A ground-state bootstrap for the J₁–J₂ XX chain

Each site n ∈ ℤ has a spin ½, with Pauli matrices Xₙ, Yₙ, Zₙ, and

H = Σₙ [XₙXₙ₊₁ + YₙYₙ₊₁ − 0.25 (XₙXₙ₊₂ + YₙYₙ₊₂)].

Without a trial state, bound ⟨XₙXₙ₊₂⟩ and the energy per site, e, in every translation-invariant ground state.

Bounds are rounded outwards (lower ones down, upper ones up). Widths and percentages come from the printed bounds.

A ground state is stationary and no local operator A can lower its energy, so ⟨[H, A]⟩ = 0 and ⟨A†[H, A]⟩ ≥ 0. Here

[H, Xₙ] = 2i(−Yₙ₋₁Zₙ − ZₙYₙ₊₁ + 0.25Yₙ₋₂Zₙ + 0.25ZₙYₙ₊₂),
[H, Yₙ] = 2i(Xₙ₋₁Zₙ + ZₙXₙ₊₁ − 0.25Xₙ₋₂Zₙ − 0.25ZₙXₙ₊₂),
[H, Zₙ] = 2i(−Xₙ₋₁Yₙ + Yₙ₋₁Xₙ + XₙYₙ₊₁ − YₙXₙ₊₁ + 0.25Xₙ₋₂Yₙ − 0.25Yₙ₋₂Xₙ − 0.25XₙYₙ₊₂ + 0.25YₙXₙ₊₂).

A semidefinite program over locally translation-invariant density matrices on four spins gives only ⟨XₙXₙ₊₂⟩ ≥ −1. Each line adds one equation, or the real part of one inequality, rescaled and with its strings translated to the origin. It was picked for its gain and brevity, from up to 12 violated ones tried at that step. Its value at the previous optimum and the program's new bound follow. Any last steps that gained almost nothing are left out.
- A = 2X₁ − iY₁Z₂ + 2iZ₁Y₂: ⟨16X₁X₂ + 32Y₁Y₂ + 8Z₁Z₂ − 26X₁X₃ + 7Y₁Y₃ + 4X₁X₄ − 4Y₁Y₄⟩ ≤ −16 (was 26.00), and now ⟨XₙXₙ₊₂⟩ ≥ −0.398.
- A = 2Z₁ − 2iX₁Y₂ + iY₁X₂: ⟨42X₁X₂ + 40Y₁Y₂ − 24Z₁Z₂ − X₁X₃ + 7Y₁Y₃ − 2X₁X₄ − 4Y₁Y₄⟩ ≤ −24 (was −19.94), and now ⟨XₙXₙ₊₂⟩ ≥ −0.366.
- A = Z₁ − iX₁Y₂: ⟨8X₁X₂ + 7Y₁Y₂ − 4Z₁Z₂ − 2X₁X₃ + 2Y₁Y₃ − Y₁Y₄⟩ ≤ −4 (was −3.07), and now ⟨XₙXₙ₊₂⟩ ≥ −0.347.
- A = Z₁ − Z₂ + 2iY₁X₂: ⟨13X₁X₂ + 13Y₁Y₂ − 8Z₁Z₂ + X₁X₃ + Y₁Y₃ − X₁X₄ − Y₁Y₄⟩ ≤ −8 (was −7.82), and now ⟨XₙXₙ₊₂⟩ ≥ −0.342.

Starting afresh from ⟨XₙXₙ₊₂⟩ ≤ 1:
- A = 2X₁ + iY₁Z₂ + 2iZ₁Y₂: ⟨24X₁X₂ + 32Y₁Y₂ − 8Z₁Z₂ + 6X₁X₃ + 7Y₁Y₃ − 4X₁X₄ − 4Y₁Y₄⟩ ≤ −16 (was 6.00), and now ⟨XₙXₙ₊₂⟩ ≤ 0.997.
- A = X₁ − 2X₂ − iY₁Z₂: ⟨11Y₁Y₂ + 4Z₁Z₂ − X₁X₃ + Y₁Y₃ − Y₁Y₄⟩ ≤ −4 (was −2.04), and now ⟨XₙXₙ₊₂⟩ ≤ 0.953.

Starting afresh from e ≤ 1.187:
- A = Z₁ − Z₂ + 2iY₁X₂: ⟨13X₁X₂ + 13Y₁Y₂ − 8Z₁Z₂ + X₁X₃ + Y₁Y₃ − X₁X₄ − Y₁Y₄⟩ ≤ −8 (was 22.23), and now e ≤ 0.001.
- A = Y₁ − 2Y₂ + 2iX₁Z₂: ⟨32X₁X₂ + 8Y₁Y₂ + 8Z₁Z₂ + 7X₁X₃ − 8Y₁Y₃ − 4X₁X₄⟩ ≤ −16 (was 8.00), and now e ≤ −0.314.
- A = 2X₁ − iY₁Z₂ + iZ₁Y₂: ⟨X₁X₂ + 11Y₁Y₂ + 2Z₁Z₂ − 6X₁X₃ + Y₁Y₃ + X₁X₄ − Y₁Y₄⟩ ≤ −4 (was 0.78), and now e ≤ −0.514.

The state may be averaged over complex conjugation and over the Pauli strings that commute with H, which settles many equations. With the remaining ones that fit the window (for single strings A within it), and the inequalities of all A on k adjacent spins, the bounds are as follows. Widths are those of e, relative to the estimate |e| ≈ 1.49317 from the trial state below.

spins | k | equations | ⟨XₙXₙ₊₂⟩ | e | width / |e| | time
3 | 1 | 0 | −0.667 to 1 | −1.687 to 0.001 | 113% | 0.05 s
4 | 2 | 0 | −0.195 to 0.949 | −1.687 to −0.722 | 65% | 0.09 s
5 | 3 | 6 | 0.043 to 0.779 | −1.575 to −1.037 | 36% | 0.3 s
6 | 4 | 18 | 0.151 to 0.740 | −1.575 to −1.255 | 21% | 6 s

A matrix-product state of bond dimension 32 has ⟨XₙXₙ₊₂⟩ = 0.4790 and proves e ≤ −1.49317. On six spins:

conditions | ⟨XₙXₙ₊₂⟩
equations only | −0.799 to 0.878
equations, k = 1 | −0.599 to 0.878
equations, k = 2 | −0.067 to 0.863
equations, k = 3 | 0.098 to 0.747
equations, k = 4 | 0.151 to 0.740
e ≤ −1.49317 only | 0.127 to 0.850
equations, k = 4, e ≤ −1.49317 | 0.259 to 0.688

On six spins positivity alone gives e ≥ −1.575, and commutators add nothing to these digits. Without a trial state, the best bounds are 0.151 ≤ ⟨XₙXₙ₊₂⟩ ≤ 0.740 and −1.575 ≤ e ≤ −1.255. They come from the first table's row for six spins. The programs' certificates are not printed.